Quantum bond vibrations in a C₁₆H₁₀⁻ skeleton with one four-membered ring, two five-membered rings and one six-membered ring

In a Su–Schrieffer–Heeger model without Coulomb terms, 17 π electrons in all, each of spin ½, move on 16 carbon atoms, bonded along 1–2–3–4–5–6–3, 1–13–14–15–16–12–13, 4–12, 5–7–8–9–10–11–7. The one-electron matrix h has −t on each of the 19 bonds, and each t is the coordinate of its own untruncated oscillator, with the potential (t − 1)²/κ and the quantum ω. In units of an unstrained bond's hopping, κ = 0.5 and ω = 0.05. Enclose the ground energy E, counted from the free oscillators' zero-point energy.

Bounds are rounded outwards (lower ones down, upper ones up), and both terms of a bond's energy are rounded so as to lower it. The tables' gaps come from the printed numbers.

At t = 1, det(x + h) = (x² + x − 1)(x¹⁴ − x¹³ − 17x¹² + 16x¹¹ + 108x¹⁰ − 96x⁹ − 321x⁸ + 275x⁷ + 447x⁶ − 384x⁵ − 240x⁴ + 220x³ + 15x² − 21x − 1). The occupied Hückel levels are −2.558, −2.152, −1.859, −1.388, −0.905, −0.841, −0.618, −0.459, 0.047, the last singly, which give −21.513. A Lewis structure that doubles 1–2, 3–6, 4–12, 5–7, 8–9, 10–11, 13–14, at t = 1.5, gives E ≤ −7·2.5 = −17.5.

At any geometry the electrons' energy is at least −tr|X| + μ, with X = h − μ, and tr|X| ≤ tr(A + XA⁻¹X)/2 for every matrix A > 0. That is quadratic in the t's, so H lies above a set of softened harmonic oscillators. For μ = 0 and a diagonal A, each atom adds −A/2. A bond gains −ct², with c the mean of 1/A on its two atoms, and its ground energy is −c/(1 − κc) + (ω/2)(√(1 − κc) − 1).
A = 2, as in McClelland's bound, gives E ≥ −16·1 − 19(0.6667 + 0.0034) = −28.7319. Better, take A = 1.9 on the ten atoms with two bonds and 2.3 on the six atoms with three bonds:
six bonds of type 2–2: c = 10/19, 1 − κc = 14/19, energy −0.7143 − 0.0036
eight bonds of type 2–3: c = 210/437, 1 − κc = 332/437, energy −0.6326 − 0.0033
five bonds of type 3–3: c = 10/23, 1 − κc = 18/23, energy −0.5556 − 0.0029
So E ≥ −(10·1.9 + 6·2.3)/2 − 6·0.7179 − 8·0.6359 − 5·0.5585 = −28.5871.

From above, relaxing the bonds to t = 1 + κp, with p the bond order, moves the levels to −3.22, −2.78, −2.38, −1.82, −1.20, −1.07, −0.86, −0.59, −0.002, at an elastic cost of 3.177. From the unrounded levels, that determinant gives E ≤ −24.675, and mixing in states with one phonon and one electron–hole pair gives E ≤ −24.704 (20 ms). The tables give upper minus lower bound relative to the upper bound's gain over Hückel, here 3.191. The choice A = |X|, with μ at the Fermi level, makes the inequality exact at one geometry, but here μ lies on the half-filled level, so |X| is singular. The first two rows are worked above, and the last bound is a separate certificate with a full matrix A.
A | E ≥ | gap
a number | −28.7319 | 126%
by number of bonds | −28.5871 | 122%
optimized (0.1 s) | −24.939 | 7.4%

The optimized A leaves frequencies of 0.09 to 0.89 times ω. Against the determinant it loses 0.264, 47% of that in the potential's minimum and 53% in zero-point energy, while the phonon admixture gains 0.029. Uncertified:
bonds | relaxed t | mean t in the lower bound
1–2 | 1.34 | 1.35
1–13, 9–10 | 1.29 | 1.28
2–3 | 1.31 | 1.30
3–4 | 1.25 | 1.24
3–6 | 1.18 | 1.20
4–5 | 1.12 | 1.14
4–12 | 1.32 | 1.31
5–6 | 1.34 | 1.32
5–7 | 1.25 | 1.25
7–8, 7–11 | 1.27 | 1.27
8–9, 10–11 | 1.36 | 1.36
12–13 | 1.21 | 1.22
12–16 | 1.26 | 1.27
13–14 | 1.29 | 1.29
14–15 | 1.31 | 1.32
15–16 | 1.35 | 1.34

one change | range of relaxed t | E ≥, optimized A | E ≤ | gap
ω = 0.03 | as above | −24.884 | −24.693 | 6.0%
ω = 0.3 | as above | −25.553 | −24.821 | 22%
ω = 0.5 | as above | −25.977 | −24.896 | 32%
ω = 1 | as above | −26.925 | −25.041 | 53%
κ = 0.1 | 1.03 to 1.07 | −22.224 | −22.150 | 12%
κ = 0.2 | 1.06 to 1.14 | −22.904 | −22.788 | 9.1%
κ = 0.3 | 1.08 to 1.21 | −23.581 | −23.426 | 8.1%
κ = 1.2 | 1.22 to 1.89 | −29.791 | −29.203 | 7.6%
κ = 1.5 | 1.23 to 2.14 | −31.899 | −31.145 | 7.8%